Frustrating spins 1/2 on a pair of 5-rings joined through a linking site

All 11 sites have spin s = 1/2. H = Σ J Sᵢ·Sⱼ over 12 bonds:
J = 2 on 1–2, 1–5, 2–3, 4–5, 6–7, 6–10, 7–8, 9–10
J = −1 on 1–11, 6–11
J = x on 3–4, 8–9
As x rises from 0, bound the first point x* at which the ground state's total spin changes.

Bounds are rounded outwards (lower ones down, upper ones up), and the intercepts and slopes of the states' lines are rounded up. Percentages come from the printed bounds.

Write H = A + xB. For x ≤ 0, Lieb–Mattis applies to the sublattices {1,3,4,6,8,9,11} and {2,5,7,10}, of spins 7×1/2 = 7/2 and 4×1/2 = 2, so S = 3/2. Let E be the lowest energy with S = 3/2, and F that of the other 5 sectors. Certified diagonalization (<0.1 s) gives, at x = 0:
S | multiplets | energy ≥ | slope ⟨B⟩ ≤
1/2 | 132 | −7.790 | 0.282
3/2 | 165 | −8.045 | 0.252
5/2 | 110 | −5.741 | 0.378
7/2 | 44 | −3.420 | 0.500
9/2 | 10 | 0.023 | 0.501
The one sector left out has energy ≥ 3.499.

Split B into solvable pieces:
  S₃·S₄ ≥ −(1/2)×(1/2 + 1) = −0.75; likewise S₈·S₉
So B ≥ −2×0.75 = −1.5. By Weyl, F ≥ −7.79 − 1.5x while E's state at x = 0 gives E ≤ −8.044 + 0.252x, so x* ≥ 0.254/1.752 ≥ 0.144.

E and F are concave, so they lie above their chords and below their states' lines ⟨A⟩ + x⟨B⟩. The spin holds while one of E's lines is under F's chords, and has changed once one of F's lines is under E's chords. A coarse scan first finds the spin changed at x = 2, so start there.
x = 2: E ≥ −7.869 with line −7.587 − 0.14x, and F ≥ −7.87 (S = 1/2) with line −6.338 − 0.765x.
  −8.044 + 0.252x minus F's chord is −0.254 at 0 and 0.33 at 2, so x* ≥ 2×0.254/0.584 ≥ 0.86.
x = 1: E ≥ −7.86 with line −7.964 + 0.105x, and F ≥ −7.569 (S = 1/2) with line −7.716 + 0.149x.
  [0, 1] is safe: at worst, where two of E's lines meet at 0.08/0.147, −7.906 < −7.670.
  −7.587 − 0.14x minus F's chord is −0.158 at 1 and 0.003 at 2, so x* ≥ 1 + 1×0.158/0.161 ≥ 1.98.
x = 1.5: E ≥ −7.834 with line −7.827 − 0.004x, and F ≥ −7.518 (S = 1/2) with line −7.589 + 0.049x.
  −7.587 − 0.14x minus F's chord is −0.279 at 1.5 and 0.003 at 2, so x* ≥ 1.5 + 0.5×0.279/0.282 ≥ 1.99.
x = 1.8: E ≥ −7.847 with line −7.697 − 0.082x, and F ≥ −7.72 (S = 1/2) with line −6.402 − 0.731x. That moves neither bound at this precision.
x = 1.9: E ≥ −7.8563 with line −7.6448 − 0.1112x, and F ≥ −7.7937 (S = 1/2) with line −6.372 − 0.7482x. That moves neither bound at this precision.
x = 1.95: E ≥ −7.8623 with line −7.6167 − 0.1258x, and F ≥ −7.8313 (S = 1/2) with line −6.3557 − 0.7566x. That moves neither bound at this precision.
x = 1.98: E ≥ −7.8662 with line −7.5992 − 0.1347x, and F ≥ −7.8541 (S = 1/2) with line −6.3456 − 0.7618x.
  −7.5992 − 0.1347x minus F's chord is −0.011806 at 1.98 and 0.0014 at 2, so x* ≥ 1.98 + 0.02×0.011806/0.013206 ≥ 1.9978.
  −6.3456 − 0.7618x minus E's chord is 0.012236 at 1.98 and −0.0002 at 2, so x* ≤ 1.98 + 0.02×0.012236/0.012436 ≤ 1.9997.

So 1.9978 ≤ x* ≤ 1.9997. The width is 0.095% of the lower end, and Weyl's bound reached 7.2% of that end. Classical spins start to cant near 0.500. Further diagonalization finds a ground state with S = 1/2 at x = 2.01, 3, 5 and 10.